Weighted Anderson clusters for a spin-½ Heisenberg strip with three sites and one square per cell

Each cell n ∈ ℤ has spins aₙ, bₙ and cₙ of length ½ (ħ = 1), and

H = Σₙ [aₙ·bₙ + cₙ·aₙ₊₁ + aₙ·aₙ₊₁ + bₙ·cₙ].

Bound the ground-state energy per cell, e, by sharing each coupling among its copies in a finite cluster, equally and then optimally.

Gaps and percentage ranges come from the printed, rounded bounds, and the ranges are rounded outwards (lower ends down, upper ends up).

If the translates of K add up to H, then e is at least K's lowest level. All bounds are verified and rounded outwards. On the consecutive sites a₁, b₁, c₁, a₂ (written a₁…a₂), equal shares give

K = a₁·b₁ + c₁·a₂ + a₁·a₂ + b₁·c₁.

For total spin 0, with a₁ + b₁ of length 0 or 1, the matrix is [[−3/2, √3/2], [√3/2, −1/2]]. The sectors of K begin at −2 for total spin 0 (2 multiplets), −1 for 1 (3) and 1 for 2 (1). So e ≥ −2.

On a₁…b₂, equal shares give

K = (1/2) (a₁·b₁ + a₂·b₂) + c₁·a₂ + a₁·a₂ + b₁·c₁.

The sectors of K begin at −1.826 for total spin ½ (5 multiplets), −0.931 for 3/2 (4) and 1 for 5/2 (1). The lowest is a root of 8λ³ + 16λ² + 2λ − 1. So e ≥ −1.826.

The lowest multiplet has ⟨a₁·b₁⟩ = −0.38 and ⟨a₂·b₂⟩ = −0.21. To first order, moving part of a positive coupling to a copy with a higher mean raises the level. Optimizing and rounding gives

K = 0.25 a₁·b₁ + 0.75 a₂·b₂ + c₁·a₂ + a₁·a₂ + b₁·c₁.

The sectors of K begin at −(3 + 3√2)/4 ≈ −1.811 for total spin ½, −0.983 for 3/2 and 1 for 5/2. So e ≥ −1.811. This cluster's −1.810 in the table below uses the shares before rounding.

Matrix-product states of bond dimension χ give e ≤ −1.427 (χ = 2), −1.547 (χ = 4), −1.561 (χ = 8), −1.564 (χ = 16) and −1.565 (χ = 48). For 13 of the 28 clusters tried, picked by their results, the table has the lower bound with equal shares, that level's total spin, and the bound with optimized shares. A gap is the distance to −1.565 as a fraction of |e| ≈ 1.565.

cluster | spins | states | equal shares | total spin | gap | optimized | gap | time
a₁…a₂ | 4 | 16 | −2 | 0 | 28% | −2 | 28% | 0.01 s
a₁…b₂ | 5 | 32 | −1.826 | ½ | 17% | −1.810 | 16% | 0.01 s
c₁…b₃ | 6 | 64 | −1.850 | 0 | 18% | −1.810 | 16% | 0.01 s
a₁…a₃ | 7 | 128 | −1.691 | ½ | 8.1% | −1.641 | 4.9% | 0.05 s
a₁…b₃ | 8 | 256 | −1.725 | 0 | 10% | −1.641 | 4.9% | 0.1 s
a₁…c₃ | 9 | 512 | −1.681 | ½ | 7.4% | −1.628 | 4.0% | 0.1 s
a₁…a₄ | 10 | 1024 | −1.699 | 0 | 8.6% | −1.621 | 3.6% | 0.3 s
a₁…b₄ | 11 | 2048 | −1.657 | ½ | 5.9% | −1.610 | 2.9% | 0.4 s
b₁…c₄ | 11 | 2048 | −1.639 | ½ | 4.7% | −1.618 | 3.4% | 0.2 s
c₁…a₅ | 11 | 2048 | −1.657 | ½ | 5.9% | −1.610 | 2.9% | 0.4 s
c₁…b₅ | 12 | 4096 | −1.680 | 0 | 7.3% | −1.610 | 2.9% | 0.6 s
a₁…a₅ | 13 | 8192 | −1.640 | ½ | 4.8% | −1.592 | 1.7% | 0.7 s
a₁…b₅ | 14 | 16384 | −1.652 | 0 | 5.6% | −1.592 | 1.7% | 2 s

So −1.592 ≤ e ≤ −1.565. The lower bound comes from the row a₁…a₅, whose shares are listed below. Optimized, a₁…c₃ already beats the −1.639 of eleven spins with equal shares. On a₁…b₄ optimizing gains 0.047. With the rest kept equal, reweighting aₙ·bₙ alone recovers 33% of the unrounded gain; cₙ·aₙ₊₁ alone, 3%; aₙ·aₙ₊₁ alone, 24%; bₙ·cₙ alone, 3% (separate gains need not add up).

On a₁…a₅, the rounded shares below, listed from left to right, prove e ≥ −1.592. At the optimum, some state of the lowest level gives all copies of a term one mean. The means are uncertified.

term | copies' means at equal shares | new shares | common mean at the optimum | trial state
aₙ·bₙ | −0.49, −0.31, −0.36, −0.40 | 0.02, 0.29, 0.44, 0.25 | −0.353 | −0.352
cₙ·aₙ₊₁ | −0.40, −0.36, −0.31, −0.49 | 0.25, 0.44, 0.29, 0.02 | −0.353 | −0.352
aₙ·aₙ₊₁ | −0.40, −0.27, −0.27, −0.40 | 0.14, 0.36, 0.36, 0.14 | −0.322 | −0.304
bₙ·cₙ | −0.49, −0.56, −0.56, −0.49 | 0.11, 0.39, 0.39, 0.11 | −0.562 | −0.556

The classical energy is −1, so fluctuations deepen it by 56.5 to 59.2%. Linear spin-wave theory gives −1.4892, above [−1.592, −1.565].

With coupling J on bₙ·cₙ, the cluster a₁…b₂ has these rounded best shares. The upper bounds use χ ≤ 16.

J | equal-share bound | shares of aₙ·bₙ | e ≥ | e ≤
0.25 | −1.437 | 0, 1 | −1.374 | −1.211
0.5 | −1.551 | 0.25, 0.75 | −1.507 | −1.312
1.5 | −2.140 | 0.4, 0.6 | −2.136 | −1.860
2 | −2.476 | 0.48, 0.52 | −2.475 | −2.182